Weighted clusters for a compass-type model on the hexaboride net, K = (−1, −1, −1)

Spins 1/2 with Pauli matrices σ = (X, Y, Z) sit on the infinite hexaboride net (octahedra joined into a cubic array). Its 3D cell has six sites (A1 to A6), and A4(1,0,0) is A4 shifted by (1,0,0) cells. Each cell's 15 bonds form three symmetry classes:
class 1, K₁ = −1: x-bonds A1–A5, A1–A6, A2–A4, A2–A5, A3–A4, A3–A6 (making hexagons)
class 2, K₂ = −1: y-bonds A1–A2, A1–A3, A2–A3, A4–A5, A4–A6, A5–A6 (making triangles)
class 3, K₃ = −1: z-bonds A1–A4(1,0,0), A2–A6(0,0,1), A3–A5(0,1,0) (making dimers)
H = Σ K σᵞᵢσᵞⱼ counts each bond once. Here γ is the bond's own axis. Bound the ground-state energy per site, e.

Bounds are rounded outwards (lower ones down, upper ones up). Gaps and percentages come from the printed numbers.

Let k₁, k₂, k₃ be the means of ⟨σᵞσᵞ⟩ over each class. Then e = −k₁ − k₂ − 0.5 k₃. A site's half of its bonds splits by axis into anticommuting sums, with norms (1, 1, 0.5) at A1. Their squares add, so e ≥ −√(1² + 1² + 0.5²) ≥ −1.5000.

Any state bounds e from above. These repeat a unit along the given cell vectors, perhaps with commuting or disjoint gates on top, so that interval arithmetic can evaluate them on the infinite lattice.
optimized unit | repeated by | e ≤
six unentangled spins | (1,0,0) (0,1,0) (0,0,1) | −1 + 10⁻⁶
six spins with 15 commuting gates exp(−iθSᶻSᶻ), one a bond, in local axes | (1,0,0) (0,1,0) (0,0,1) | −1.2129
one 12-site cluster | (1,1,0) (1,0,1) (0,1,1) | −1.2242
one 12-site cluster joined by three 4-site gates | (1,1,0) (1,0,1) (0,1,1) | −1.2616

For Anderson's cluster bound, spread one cell's total couplings, −6 for k₁, −6 for k₂ and −3 for k₃, over the matching terms in a cluster, to make an operator W. Averaged over its symmetry copies, ⟨W⟩ = 6e in the ground state, so e ≥ λ/6 for its lowest eigenvalue λ. The weights can be tuned, and other terms added with weights that cancel over equivalent places, since neither changes that average. These are five of 38 clusters tried with tuned weights, each the best trade-off of bound and simplicity in its size range, except III, picked as a weaker contrast:
I, A1 with its five neighbours: A1, A4(1,0,0), A2, A3, A5, A6
II, a class-1 bond with its six neighbours: A1, A5, A2, A6, A3, A4, A3(0,−1,0), A4(1,0,0)
III, a class-3 bond with its eight neighbours: A1, A4(1,0,0), A2, A3, A5(1,0,0), A6(1,0,0), A5, A6, A2(1,0,0), A3(1,0,0)
IV, A1 with its five neighbours and five further sites: A1, A4(1,0,0), A2, A3, A4, A5, A6, A2(0,0,−1), A3(0,−1,0), A5(0,1,0), A6(0,0,1)
V, A1 with its five neighbours and seven further sites: A1, A4(1,0,0), A2, A3, A4, A5, A6, A5(1,0,0), A6(1,0,0), A2(0,0,−1), A3(0,−1,0), A5(0,1,0), A6(0,0,1)

The table has certified lower bounds on e, with the number of free weights in brackets. The gap is from a row's best bound to the best trial state's energy, relative to that energy's magnitude, 1.2616.
cluster | sites | bonds by class | equal weights | tuned weights | added pair terms | added four-site terms | gap | seconds
I | 6 | 4+4+1 | −1.5064 | −1.4136 (3) | −1.3316 (9) | −1.3280 (24) | 5.3% | 0.2
II | 8 | 6+6+2 | −1.4141 | −1.3354 (5) | −1.3144 (24) | not run | 4.2% | 0.5
III | 10 | 8+8+1 | −1.4629 | −1.4062 (3) | −1.3080 (9) | not run | 3.7% | 0.6
IV | 11 | 6+6+5 | −1.3176 | −1.3073 (7) | −1.3065 (63) | not run | 3.6% | 19
V | 13 | 6+9+5 | −1.4923 | −1.3068 (9) | −1.2915 (72)* | not run | 2.4% | 72
A * marks a search that stopped early. On V, tuned weights close 80% of the gap from −1.4923 and added pair terms 6.6%.

Number the sites of IV from 1 to 11. Each row's terms share its weight evenly.
for | terms | equal weight | mean in a ground state of that W | tuned weight
k₁ | 1–6, 1–7 | −2 | 0.540 | −3.1
k₁ | 3–5, 4–5 | −2 | 0.603 | −0.7
k₁ | 3–6, 4–7 | −2 | 0.562 | −2.2
k₂ | 1–3, 1–4 | −2 | 0.589 | −2.7
k₂ | 3–4 | −1 | 0.583 | −0.4
k₂ | 5–6, 5–7 | −2 | 0.598 | −1.1
k₂ | 6–7 | −1 | 0.548 | −1.8
k₃ | 1–2 | −0.6 | 0.298 | −0.9
k₃ | 3–11, 4–10 | −1.2 | 0.289 | −0.8
k₃ | 6–9, 7–8 | −1.2 | 0.386 | −1.3
Equal weights let k₁ be 0.540 on 1–6 but 0.603 on the equivalent 3–5. Tuning gives these two terms the weights −1.6 and −0.35, and both means become 0.576 in a mixture of the tuned W's lowest states. With these rounded weights, interval Cholesky factorization proves W ≥ −7.8440, so e ≥ −1.3074. The table's −1.3073 comes from a separate certificate, with the weights tuned to seven decimals.

That optimum still tells apart operators that the lattice makes equivalent. Added terms equalize the set below, the best of up to four tried, using three of the 56 further free weights.
added terms | mean beforehand | weight
X₁X₃, X₁X₄ | 0.590 | −0.37
X₃X₄ | 0.584 | −0.36
X₅X₆, X₅X₇ | 0.602 | 0.59
X₆X₇ | 0.596 | 0.14
The ten earlier weights are now −2.14, −1.81, −2.05, −3.03, −1.36, −0.97, −0.64, −0.87, −1.78, −0.35. With this rounding, W ≥ −7.8394, so e ≥ −1.3066, a gain of 0.0008. The table's −1.3065 comes from a separate certificate, with all 63 free weights tuned to seven decimals.

The best lower bound is the table's entry for V with added pair terms, whose certificate isn't printed. So −1.2915 ≤ e ≤ −1.2616, which is 0.2616 to 0.2915 below the unentangled state's −1. Diagonalizing 12 sites with periods (1,0,0) (0,1,1) (0,1,−1) gives an uncertified −1.2875.
uncertified mean | optimum of cluster V | best trial state | difference × coefficient in e
k₁ | 0.5571 | 0.6202 | −0.0631
k₂ | 0.5846 | 0.5462 | 0.0384
k₃ | 0.2979 | 0.1906 | 0.0537
The last column adds up to 0.0290, which differs from cluster V's gap of 0.0299 as its optimum's means are only approximate.

Retuning cluster IV, without added terms, at other values of K₃ gives these bounds, beside its uncertified means:
K₃ | e ≥ | k₁ | k₂ | k₃
−1.75 | −1.4612 | 0.47 | 0.53 | 0.53
−1.5 | −1.3986 | 0.50 | 0.55 | 0.47
−1.25 | −1.3470 | 0.55 | 0.57 | 0.36
−0.75 | −1.2736 | 0.58 | 0.60 | 0.26
−0.5 | −1.2443 | 0.59 | 0.60 | 0.21
0 | −1.2153 | 0.61 | 0.61 | 0.00
Used as a trial state at another K₃, the original ground state has energy e + (0.5 k₃)(K₃ + 1), which can't be below that row's bound. Since e ≤ −1.2616, K₃ = 0 gives k₃ ≥ (−1.2153 + 1.2616)/0.5 ≥ 0.092 and K₃ = −1.75 gives k₃ ≤ (−1.4612 + 1.2616)/(−0.375) ≤ 0.533.